The octupole polarizability of a Coulomb well with a repulsive 1/r² core, in three dimensions

One particle moves in the 3D continuum with H = −½∇² + V and V = 3/r² − 3/r. The positive function ψ = r² exp(−r) solves Hψ = Eψ with E = −1/2, and so is the ground state. For W = r³ P₃(cos θ), bound α = 2⟨Wψ|(H − E)⁻¹|Wψ⟩/⟨ψ|ψ⟩ from both sides, using only averages in ψ. Bounds are rounded outwards. Widths are taken from the printed bounds; other table entries, intermediate steps and diagnostics use unrounded values.

As an exception, percentages come from the printed numbers.

The density ψ² has ⟨r⁴⟩ = 315, ⟨r⁵⟩ = 3465/2, ⟨r⁶⟩ = 10395, ⟨r⁷⟩ = 135135/2 and ⟨r⁸⟩ = 945945/2. With u = rψ′/ψ, ⟨u²r⁴⟩ = 4725, ⟨u²r⁵⟩ = 65835/2 and ⟨u²r⁶⟩ = 488565/2, and by parts ⟨2urᵏ⟩ = −(k + 3)⟨rᵏ⟩. The angular factor Y = P₃(cos θ) has mean square 1/7, and −r²∇²Y = 12Y.

For a trial response Fψ, the energy above E is ½⟨|∇F|²⟩, so Hylleraas's principle reads α ≥ ⟨4FW − |∇F|²⟩. With F = f(r)Y this is (1/7)⟨4fr³ − f′² − 12f²/r²⟩. The best multiple of r³ gives Kirkwood's α ≥ (1/7)×20790²/6615 = 65340/7 ≈ 9334. Adding r⁴ gives the matrix [6615, 41580; 41580, 291060] and source v = (20790, 135135), so f = 11r³/5 + 3r⁴/20 and α ≥ (1/7)×(264033/4) = 37719/4 ≈ 9429.7.

From above, take any flow J that carries the induced charge, −∇·(ψ²J) = 2ψ²W. Then ⟨4FW − |∇F|²⟩ = ⟨|J|² − |J − ∇F|²⟩, so α ≤ ⟨|J|²⟩ (Thomson's principle), with no need for a gap. For J = aY r̂ + br∇Y, any a(r) fixes 12b = 2r⁴ + ra′ + (2 + 2u)a, and α ≤ (1/7)⟨a² + 12b²⟩. A purely angular flow gives α ≤ (1/21)⟨r⁸⟩ = 45045/2 ≈ 22530. For a = cr², the bound is (1/84)[1891890 − 2×103950c + Bc²], with B = 4×4725 − 28×315 = 10080. At c = 165/16 it is α ≤ 312345/32 ≈ 9761. Two terms have B = [10080, 62370; 62370, 426195] and the source 5v, so a = 165r²/31 + 25r³/31 and α ≤ 1171665/124 ≈ 9449.0.

With n terms on each side (powers 3, 4, 2, 5, … in f, and one lower in a):
n | ms | α ≥ | α ≤ | width/α
1 | 0.6 | 9330 | 9770 | 4.7%
2 | 1 | 9429 | 9449 | 0.21%
3 | 2 | 9443.671 | 9443.695 | 0.00025%
4 | 4 | 9443.6845 | 9443.6914 | 7.3×10⁻⁵%
6 | 10 | 9443.68922 | 9443.69019 | 1.0×10⁻⁵%
8 | 16 | 9443.68983 | 9443.69004 | 2.2×10⁻⁶%

Before rounding, the width is exactly ⟨|J − ∇F|²⟩. The flow accounts for 74% of it at n = 1 and 27% at n = 2. Kirkwood's value, 65340/7, is 1.2% too low. Read backwards with the last row, Unsöld's α ≤ 2⟨W²⟩/Δ limits the gap Δ from E to this channel's spectrum to at most 0.3145. The continuum is 1/2 above E, so the channel holds a bound state.